How much charge puts AlH¹³⁺'s 2pπ level at −19.53125?

An electron in ℝ³ has H = −½Δ − λ(13/r_A + 1/r_B) in atomic units, with A and B fixed 0.8 apart. 2pπ is the lowest level with axial angular momentum 1. We enclose the coupling λ at which its energy is −19.53125.

Bounds are rounded outwards (lower ones down, upper ones up), and the denominator ⟨P·WP⟩ is rounded down. Gaps come from the printed bounds.

Put ξ = (r_A+r_B)/0.8, η = (r_B−r_A)/0.8 and ψ = (x+iy)e^(−2.5ξ)P(ξ,η), with AB along z. Times 2r_Ar_B, the equation becomes LP = λWP, with W = 11.2ξ + 9.6η ≥ 1.6 and
LP = −(ξ²−1)(P_ξξ − 5P_ξ) − 4ξ(P_ξ − 2.5P) − (1−η²)(P_ηη − 6.25P) + 4ηP_η.
L is symmetric for the weight [(ξ²−1)(1−η²)]e^(−5ξ), under which ξ and η are independent, with ⟨ξ⟩ = 43/30, ⟨ξ²⟩ = 161/75, ⟨η²⟩ = 1/5, ⟨η⁴⟩ = 3/35, ⟨η⁶⟩ = 1/21, ⟨η⁸⟩ = 1/33, ⟨η¹⁰⟩ = 3/143 and ⟨η¹²⟩ = 1/65.

λ is the lowest eigenvalue of this problem, and Temple's bound needs a floor ρ under the second. The values of 1/λ are the eigenvalues of the attraction relative to −½Δ + 19.53125. For one charge Z they are (4/25)Z times 1/2 (once), 1/3, 1/4, …, from hydrogen's levels at m = 1. By Weyl's inequality, the sum's second is at most A's second plus B's first. So 1/λ₂ ≤ (52/25)(1/3) + (4/25)(1/2), and ρ = 75/58 will do. Adding the two top ones already gives λ ≥ 25/28.

L acts as
L(1) = 6.25 + 10ξ − 6.25η²,
L(η) = 10.25η + 10ξη − 6.25η³,
L(η²) = −2 + 16.25η² + 10ξη² − 6.25η⁴,
L(η³) = −6η + 24.25η³ + 10ξη³ − 6.25η⁵,
L(η⁴) = −12η² + 34.25η⁴ + 10ξη⁴ − 6.25η⁶,
so P = 3 + 7η + 9η² + 7η³ + 2η⁴ has LP = 0.75 + 30ξ + 29.75η + 70ξη + 103.5η² + 90ξη² + 126η³ + 70ξη³ + 12.25η⁴ + 20ξη⁴ − 43.75η⁵ − 12.5η⁶ and WP = 33.6ξ + 28.8η + 78.4ξη + 67.2η² + 100.8ξη² + 86.4η³ + 78.4ξη³ + 67.2η⁴ + 22.4ξη⁴ + 19.2η⁵.
Then ⟨P·LP⟩/⟨P·WP⟩ ≈ 1030.87/1102.34, the mean, is between 0.9351 and 0.9352, so λ ≤ 0.9352. The residual f = LP − 0.94WP is
0.75 − 1.584ξ + 2.678η − 3.696ξη + 40.332η² − 4.752ξη² + 44.784η³ − 3.696ξη³ − 50.918η⁴ − 1.056ξη⁴ − 61.798η⁵ − 12.5η⁶.
Averaged over η, f² is about 40.31 − 34.43ξ + 13.98ξ², and its exact coefficients give ⟨f²⟩ ≤ 21.0. The variance is at most ⟨f²/W⟩/⟨P·WP⟩, and W ≥ 1.6 puts that under 21.0/(1.6×1102.34) ≤ 0.0120. Temple's bound, mean − variance/(ρ − mean), is λ ≥ 0.9351 − 0.0120/(75/58 − 0.9352) ≥ 0.901.

Goerisch's device recovers what W ≥ 1.6 wastes: for any polynomial w, ⟨f²/W⟩ ≤ 2⟨fw⟩ − ⟨Ww²⟩ + ⟨(f−Ww)²⟩/1.6. From 13.2 at w = 0, the best w of degrees (0,1) in ξ and η gives 12.8 (λ ≥ 0.9026), (1,2) gives 10.1 (λ ≥ 0.9095), (1,4) gives 1.24 (λ ≥ 0.9319), (2,6) gives 1.01 (λ ≥ 0.9325) and (4,8) gives 0.996 (λ ≥ 0.9325).

At w = 0, dropping any term but the 3 from 3 + 7η + 9η² + 7η³ + 2η⁴ leaves only λ ≤ 1.05 without 7η, only λ ≤ 1.03 without 9η², [0.098, 0.962] without 7η³ and [0.826, 0.938] without 2η⁴.

Lehmann's method maximizes Temple's bound over all P of given degrees in ξ and η, still with ρ = 75/58. The small w has the same degrees as P, and the large w, which the gap refers to, one more in ξ and two more in η. Each row raises whichever degree turns out to help more.
degrees | λ ≥ (small w) | λ ≥ (large w) | λ ≤ | gap/λ | time
(0,0) | none | none | 1.205 | – | 2 ms
(0,1) | 0.292 | 0.863 | 1.005 | 15% | 3 ms
(0,2) | 0.853 | 0.920 | 0.948 | 3.0% | 5 ms
(0,3) | 0.9169 | 0.9304 | 0.9359 | 0.59% | 7 ms
(0,4) | 0.92995 | 0.93336 | 0.93431 | 0.10% | 9 ms
(0,5) | 0.93240 | 0.93394 | 0.93418 | 0.026% | 10 ms
(1,5) | 0.933876 | 0.934038 | 0.934107 | 0.0074% | 40 ms
(1,6) | 0.934038 | 0.934089 | 0.934100 | 0.0012% | 50 ms
(2,6) | 0.9340849 | 0.9340949 | 0.9340987 | 0.00041% | 0.1 s

By scaling, charges 13 and 1 at the distance 0.8λ have the energy (−19.53125)/λ². By the virial theorem, distance times energy falls as they part, so AlH¹³⁺ at 0.8 has 2pπ below (−19.53125)/0.934099 ≤ −20.90.